Ground-state bootstrap of a soft mode with two components

On the whole of ℝ², with ħ = 1, H = ½(p_x² + p_y²) + V and
  V = 3(x² + y²) + (x² + y²)² − 3x²y² + x.
Bound the ground energy E₀ on both sides.

Bounds, including derived ones, are rounded outwards (lower ones down, upper ones up). Widths, growth factors and percentages come from the printed numbers, and keep two significant digits.

Expanded, V = x⁴ − x²y² + y⁴ + 3x² + 3y² + x. The ground state is invariant under y → −y. The partial derivatives of V are
  V_x = 4x³ − 2xy² + 6x + 1
  V_y = −2x²y + 4y³ + 6y
Stationarity, ⟨[H, O]⟩ = 0, gives
  O = xp_x: ⟨p_x²⟩ = 4⟨x⁴⟩ − 2⟨x²y²⟩ + 6⟨x²⟩ + ⟨x⟩
  O = yp_y: ⟨p_y²⟩ = −2⟨x²y²⟩ + 4⟨y⁴⟩ + 6⟨y²⟩
  O = p_x: 4⟨x³⟩ − 2⟨xy²⟩ + 6⟨x⟩ + 1 = 0
So E₀ = ⟨ε⟩, with ε = 3x⁴ − 3x²y² + 3y⁴ + 6x² + 6y² + 1.5x.

Every state has ⟨O†O⟩ ≥ 0, and the ground state also has ⟨O†[H, O]⟩ ≥ 0, as O cannot lower its energy. For O = ∂_x + W, with a polynomial W, these are ⟨P⟩ ≥ 0 and ⟨N⟩ ≥ 0, where
  P = xV_x + W² − W_x, N = ½V_xx − 2WV_x + 0.5|∇W|², and likewise in the other variables.

From below:
  O = ∂_x + 0.3 + 2.5x − 0.2x² + 0.1y²: P₁ = 4.04x⁴ − 2.04x²y² + 0.01y⁴ − x³ + 0.5xy² + 12.13x² + 0.06y² + 2.9x − 2.41
  O = ∂_y + 2.5y: P₂ = −2x²y² + 4y⁴ + 12.25y² − 2.5
  ε − 0.5P₁ − 0.5P₂ = 0.98x⁴ − 0.98x²y² + 0.995y⁴ + 0.5x³ − 0.25xy² − 0.065x² − 0.155y² + 0.05x + 2.455
This equals 2.383 + vᵀGv, where the positive pivots of G's Gaussian elimination show that it is a sum of squares:
  v = (y², x², x, 1), G = [0.995, −0.49, −0.125, −0.0775; −0.49, 0.98, 0.25, −0.1; −0.125, 0.25, 0.135, 0.025; −0.0775, −0.1, 0.025, 0.072], pivots ≈ 1.0, 0.74, 0.071, 0.0043
Hence E₀ ≥ 2.383.

From above:
  O = ∂_x + 2.9x: N₃ = −23.2x⁴ + 11.6x²y² − 28.8x² − y² − 5.8x + 7.205
  O = ∂_y + 2.9y: N₄ = 11.6x²y² − 23.2y⁴ − x² − 28.8y² + 7.205
  −ε − 0.19N₃ − 0.19N₄ + 0.06V_x = 1.408x⁴ − 1.408x²y² + 1.408y⁴ + 0.24x³ − 0.12xy² − 0.338x² − 0.338y² − 0.038x − 2.6779
This equals −2.77 + vᵀGv:
  v = (y², x², x, 1), G = [1.408, −0.704, −0.06, −0.169; −0.704, 1.408, 0.12, −0.18; −0.06, 0.12, 0.022, −0.019; −0.169, −0.18, −0.019, 0.0921], pivots ≈ 1.4, 1.1, 0.012, 0.0044
Hence E₀ ≤ 2.77.

Give weight 1 to x and y and weight 2 to each momentum. Both conditions, for all O up to a total weight, and stationarity, for products of two such O, form a semidefinite program in the moments. Its least and greatest ⟨H⟩ bound E₀, and its duals are checked exactly. The width between the bounds is relative to the zero-point energy, E₀ − min V ≈ 2.64.

constraints | free moments | lower | upper | width | seconds
⟨V⟩ with position moments only | 8 | −0.0826 | none | — | 0.01
weight 2, without ⟨O†[H, O]⟩ ≥ 0 | 7 | 2.42 | none | — | 0.02
weight 2 (8 operators) | 10 | 2.42 | 2.76 | 0.13 | 0.03
weight 3 (16 operators) | 20 | 2.56155 | 2.5672 | 0.0021 | 0.05
weight 4 (30 operators) | 30 | 2.56189666 | 2.561921 | 9.2×10⁻⁶ | 0.1
weight 5 (50 operators) | 48 | 2.56189756 | 2.56189757 | 3.8×10⁻⁹ | 0.6

Trial states give E₀ ≤ 2.56230 (Hartree product) and E₀ ≤ 2.56189757 (44 oscillator states a variable). The bootstrap's upper bound passes the first at weight 4.

With constraints left out at weight 3, each bound's distance from the opposite end of the best interval, [2.56189756, 2.56189757], grows by the factor in brackets:

restriction | lower | upper
momenta appear in no product | 2.5599 (×5.7) | 2.76 (×37)
no O above weight 2 mixes variables | 2.5575 (×13) | 2.5715 (×1.8)
⟨O†[H, O]⟩ ≥ 0 only to weight 2, stationarity kept | 2.42 (×410) | 2.76 (×37)
⟨O†O⟩ only to weight 2 | 2.42 (×410) | 2.76 (×37)
no O of weight 3 acts on x | 2.494 (×200) | 2.658 (×18)

The same constraints bound other means. The further columns are uncertified.

mean of | certified at weight 3 | a loose optimum at weight 2, without ⟨O†[H, O]⟩ ≥ 0 | Hartree product state
x | [−0.1300, −0.1288] | −0.12 | −0.13
x² | [0.1943, 0.1956] | 0.21 | 0.20
y² | [0.1795, 0.1809] | 0.20 | 0.18
x²y² | [0.0357, 0.0373] | 0.042 | 0.035
x⁴ | [0.1084, 0.1113] | 0.057 | 0.11
p_x² | [1.4046, 1.4099] | 1.28 | 1.41

The covariance of x² and y² is in [0.0003, 0.0025], so they are correlated. A Gaussian with variances 0.18 and 0.18, centred at (−0.13, 0), gives E₀ ≤ 2.56709, above the best upper bound by 0.20% of the zero-point energy. The harmonic approximation min V + ½Σω, with min V ≈ −0.083 and ω ≈ 2.44, 2.51, gives 2.392, which is provably too low.